Envelope bounds from Coulomb and oscillator tangents

(a) A particle in two dimensions has H = −∇² + V with V = ln(r + 1)/2 (ħ²/2m = 1). E(n, ℓ) is the level with n radial nodes and angular momentum ℓ. Enclose E(0, 8), E(1, 2) and E(2, 1).
(b) As in (a), with V = ln(r + 1).
(c) As in (a), with V = 2 ln(r + 1).

Bounds are rounded outwards (lower ones down, upper ones up). Percentage gaps come from the rounded numbers as printed.

(a) Here V′ = 1/(2(r + 1)), and
  (r²V′)′ = r(r + 2)/(2(r + 1)²) ≥ 0
  (V′/r)′ = −(2r + 1)/(2r²(r + 1)²) ≤ 0
So V is convex in −1/r and concave in r². It lies above each tangent A − Z/r, with levels A − Z²/(2n + 2ℓ + 1)², and below each tangent B + ω²r², with levels B + ω(4n + 2ℓ + 2).

E(0, 8). The best Coulomb contact solves r³V′ = 289/2, near r = 17.5. At r = 17, Z = r²V′ = 289/36 and A = V + rV′ = 17/36 + (1/2) ln 18, so E ≥ 17/36 + (1/2) ln 18 − (17/36)² > 1.694. For the oscillator r³V′ = 162 near 18.5. At r = 18, ω² = V′/(2r) = 1/1368 and B = V − rV′/2 = (1/2) ln 19 − 9/38, so E ≤ (1/2) ln 19 − 9/38 + 18√(1/1368) < 1.723.

E(1, 2). The best Coulomb contact solves r³V′ = 49/2, near r = 7.45. At r = 7, Z = r²V′ = 49/16 and A = V + rV′ = 7/16 + (1/2) ln 8, so E ≥ 7/16 + (1/2) ln 8 − (7/16)² > 1.285. For the oscillator r³V′ = 50 near 10.5. At r = 10, ω² = V′/(2r) = 1/440 and B = V − rV′/2 = (1/2) ln 11 − 5/22, so E ≤ (1/2) ln 11 − 5/22 + 10√(1/440) < 1.449.

E(2, 1). The best Coulomb contact solves r³V′ = 49/2, near r = 7.45. At r = 7, Z = r²V′ = 49/16 and A = V + rV′ = 7/16 + (1/2) ln 8, so E ≥ 7/16 + (1/2) ln 8 − (7/16)² > 1.285. For the oscillator r³V′ = 72 near 12.5. At r = 12, ω² = V′/(2r) = 1/624 and B = V − rV′/2 = (1/2) ln 13 − 3/13, so E ≤ (1/2) ln 13 − 3/13 + 12√(1/624) < 1.533.

The bounds, and their gap as a share of the state's kinetic energy, are
level | lower | upper | numerical (uncertified) | kinetic energy (uncertified) | gap
E(0, 8) | 1.694 | 1.723 | 1.7068 | 0.237 | 12%
E(1, 2) | 1.285 | 1.449 | 1.3735 | 0.222 | 74%
E(2, 1) | 1.285 | 1.533 | 1.4313 | 0.223 | 111%

(b) Here V′ = 1/(r + 1), and
  (r²V′)′ = r(r + 2)/(r + 1)² ≥ 0
  (V′/r)′ = −(2r + 1)/(r²(r + 1)²) ≤ 0
So V is convex in −1/r and concave in r².

E(0, 8). The best Coulomb contact solves r³V′ = 289/2, near r = 12.5. At r = 25/2, Z = r²V′ = 625/54 and A = V + rV′ = 25/27 + ln(27/2), so E ≥ 25/27 + ln(27/2) − (625/918)² > 3.065. For the oscillator r³V′ = 162 near 13.2. At r = 13, ω² = V′/(2r) = 1/364 and B = V − rV′/2 = ln 14 − 13/28, so E ≤ ln 14 − 13/28 + 18√(1/364) < 3.119.

E(1, 2). The best Coulomb contact solves r³V′ = 49/2, near r = 5.39. At r = 5, Z = r²V′ = 25/6 and A = V + rV′ = 5/6 + ln 6, so E ≥ 5/6 + ln 6 − (25/42)² = 845/1764 + ln 6 > 2.270. For the oscillator r³V′ = 50 near 7.53. At r = 8, ω² = V′/(2r) = 1/144 and B = V − rV′/2 = ln 9 − 4/9, so E ≤ ln 9 − 4/9 + 10√(1/144) = 7/18 + ln 9 < 2.587.

E(2, 1). The best Coulomb contact solves r³V′ = 49/2, near r = 5.39. At r = 5, Z = r²V′ = 25/6 and A = V + rV′ = 5/6 + ln 6, so E ≥ 5/6 + ln 6 − (25/42)² = 845/1764 + ln 6 > 2.270. For the oscillator r³V′ = 72 near 8.95. At r = 9, ω² = V′/(2r) = 1/180 and B = V − rV′/2 = ln 10 − 9/20, so E ≤ ln 10 − 9/20 + 12√(1/180) < 2.748.

The bounds, and their gap as a share of the state's kinetic energy, are
level | lower | upper | numerical (uncertified) | kinetic energy (uncertified) | gap
E(0, 8) | 3.065 | 3.119 | 3.0890 | 0.463 | 12%
E(1, 2) | 2.270 | 2.587 | 2.4449 | 0.427 | 74%
E(2, 1) | 2.270 | 2.748 | 2.5585 | 0.430 | 111%

(c) Here V′ = 2/(r + 1), and
  (r²V′)′ = 2r(r + 2)/(r + 1)² ≥ 0
  (V′/r)′ = −2(2r + 1)/(r²(r + 1)²) ≤ 0
So V is convex in −1/r and concave in r².

E(0, 8). The best Coulomb contact solves r³V′ = 289/2, near r = 8.96. At r = 9, Z = r²V′ = 81/5 and A = V + rV′ = 9/5 + 2 ln 10, so E ≥ 9/5 + 2 ln 10 − (81/85)² > 5.497. For the oscillator r³V′ = 162 near 9.46. At r = 9, ω² = V′/(2r) = 1/90 and B = V − rV′/2 = 2 ln 10 − 9/10, so E ≤ 2 ln 10 − 9/10 + 18√(1/90) < 5.603.

E(1, 2). The best Coulomb contact solves r³V′ = 49/2, near r = 3.92. At r = 4, Z = r²V′ = 32/5 and A = V + rV′ = 8/5 + 2 ln 5, so E ≥ 8/5 + 2 ln 5 − (32/35)² > 3.982. For the oscillator r³V′ = 50 near 5.44. At r = 5, ω² = V′/(2r) = 1/30 and B = V − rV′/2 = 2 ln 6 − 5/6, so E ≤ 2 ln 6 − 5/6 + 10√(1/30) < 4.576.

E(2, 1). The best Coulomb contact solves r³V′ = 49/2, near r = 3.92. At r = 4, Z = r²V′ = 32/5 and A = V + rV′ = 8/5 + 2 ln 5, so E ≥ 8/5 + 2 ln 5 − (32/35)² > 3.982. For the oscillator r³V′ = 72 near 6.45. At r = 6, ω² = V′/(2r) = 1/42 and B = V − rV′/2 = 2 ln 7 − 6/7, so E ≤ 2 ln 7 − 6/7 + 12√(1/42) < 4.887.

The bounds, and their gap as a share of the state's kinetic energy, are
level | lower | upper | numerical (uncertified) | kinetic energy (uncertified) | gap
E(0, 8) | 5.497 | 5.603 | 5.5444 | 0.900 | 12%
E(1, 2) | 3.982 | 4.576 | 4.3127 | 0.811 | 73%
E(2, 1) | 3.982 | 4.887 | 4.5338 | 0.821 | 110%